Four electrons on a ring with a barrier

Four electrons (ħ = m = 1) move in the continuum on a ring of circumference 6, with −3 ≤ x ≤ 3, in the potential v(x) = 2χ[−0.5, 0.5], where χ is 1 on its interval and 0 elsewhere. They have the softened Coulomb repulsion w(r) = 1/√(r² + 0.25) along the chord r = (6/π)|sin(πΔx/6)|. E is the lowest singlet without flux. What does a flux Φ of half a quantum do?

Bounds, including those on w and one-electron levels, are rounded outwards (lower ones down, upper ones up). Gaps come from the printed numbers.

The lowest one-electron levels are:
Φ | orbital | free wavenumber | energy to first order in v | certified at least
0 | 1 | 0 | 0 + 0.333 | 0.123
0 | 2, 3 | ±(1/3)π | 0.548 + 0.333 ± 0.276 | 0.593, 1.065
0 | 4, 5 | ±(2/3)π | 2.193 + 0.333 ± 0.138 | 2.355, 2.795
½ | 1, 2 | ±(1/6)π | 0.137 + 0.333 ± 0.318 | 0.148, 0.485
½ | 3, 4 | ±(1/2)π | 1.234 + 0.333 ± 0.212 | 1.330, 1.838
Dropping w gives E ≥ 2 × 0.123 + 2 × 0.593 = 1.432, and w ≥ w(6/π) ≥ 0.506 for each of six pairs raises that to 4.468.

A preliminary trial state gives E ≤ 6.34. Bazley's inequality w ≥ P[P(w + c)⁻¹P]⁻¹P − c holds for any projection P and shift c > 0. If P keeps the orbital products with energy under the cutoff 6.34 + 6c, all others stay at or above 6.34, and a finite matrix gives the bound. Projected singly, the pairs in the orbitals (1,1,2,2), even or odd under exchange, would trade means for harmonic means:
pair | number | ⟨w⟩ | 1/⟨1/(w + 0.5)⟩ − 0.5
(1,1) even | 1 | 1.015 | 0.886
(1,2) odd | 3 | 0.913 − 0.285 ≈ 0.628 | 0.607
(1,2) even | 1 | 0.913 + 0.285 ≈ 1.198 | 1.071
(2,2) even | 1 | 0.971 | 0.821
First order is about 1.432 + 1.015 + 3 × 0.628 + 1.198 + 0.971 ≈ 6.500. The cutoff 9.34 keeps 88 singlets and gives 6.314. The best trial state's main configurations in the first eight orbitals have these uncertified weights.
orbitals | energy | in that matrix's lowest state | in the best trial state
(1,1,2,2) | 2 × 0.123 + 2 × 0.593 = 1.432 | 0.9215 | 0.9181
(1,2,2,3) | 0.123 + 2 × 0.593 + 1.065 = 2.374 | 0.0363 | 0.0366
(1,1,3,3) | 2 × 0.123 + 2 × 1.065 = 2.376 | 0.0117 | 0.0128
(1,1,2,4) | 2 × 0.123 + 0.593 + 2.355 = 3.194 | 0.0097 | 0.0098
(1,2,3,4) | 0.123 + 0.593 + 1.065 + 2.355 = 4.136 | 0.0080 | 0.0084
(2,2,3,3) | 2 × 0.593 + 2 × 1.065 = 3.316 | 0.0064 | 0.0066
(1,1,4,4) | 2 × 0.123 + 2 × 2.355 = 4.956 | 0.0010 | 0.0012
all others | – | 0.0054 | 0.0065

Rayleigh–Ritz gives upper bounds, and gaps are relative to w's effect, 4.90.
c | cutoff | states | lower | upper | gap | time
0.5 | 9.34 | 88 | 6.314 | 6.335 | 0.43% | 60 ms
1.5 | 15.34 | 264 | 6.3286 | 6.3322 | 0.073% | 90 ms
3 | 24.34 | 714 | 6.33110 | 6.33179 | 0.014% | 0.29 s
So 6.33110 ≤ E ≤ 6.33179. The trial state has ⟨Σw⟩ ≈ 4.76 and largest natural occupations 1.964, 1.955, 0.059, 0.018.

The same method encloses the other states.
state | bound without w | main orbitals and weight | lower | upper | minus E
lowest triplet at Φ = 0 | 1.904 | (1,1,2,3), 96% | 6.61054 | 6.61121 | [0.27875, 0.28011]
lowest quintet at Φ = 0 | 4.136 | (1,2,3,4), 99% | 8.36597 | 8.36612 | [2.03418, 2.03502]
lowest singlet at Φ = ½ | 1.266 | (1,1,2,2), 94% | 6.11323 | 6.11392 | [−0.21856, −0.21718]
lowest triplet at Φ = ½ | 2.111 | (1,1,2,3), 95% | 6.84743 | 6.84808 | [0.51564, 0.51698]
lowest quintet at Φ = ½ | 3.801 | (1,2,3,4), over 99% | 8.03239 | 8.03254 | [1.70060, 1.70144]
The flux lowers the ground state by between 0.21718 and 0.21856. The ground state is a singlet at both fluxes.

Other repulsions give:
w | ground state at Φ = 0 | at Φ = ½ | shift
0.1/√(r² + 0.25) | singlet [1.93735, 1.93742] | singlet [1.76548, 1.76557] | [−0.17194, −0.17178]
0.25/√(r² + 0.25) | singlet [2.68696, 2.68714] | singlet [2.50579, 2.50599] | [−0.18135, −0.18097]
0.5/√(r² + 0.25) | singlet [3.91910, 3.91958] | singlet [3.72410, 3.72457] | [−0.19548, −0.19453]
1.5/√(r² + 0.25) | singlet [8.6856, 8.6879] | singlet [8.4501, 8.4522] | [−0.2378, −0.2334]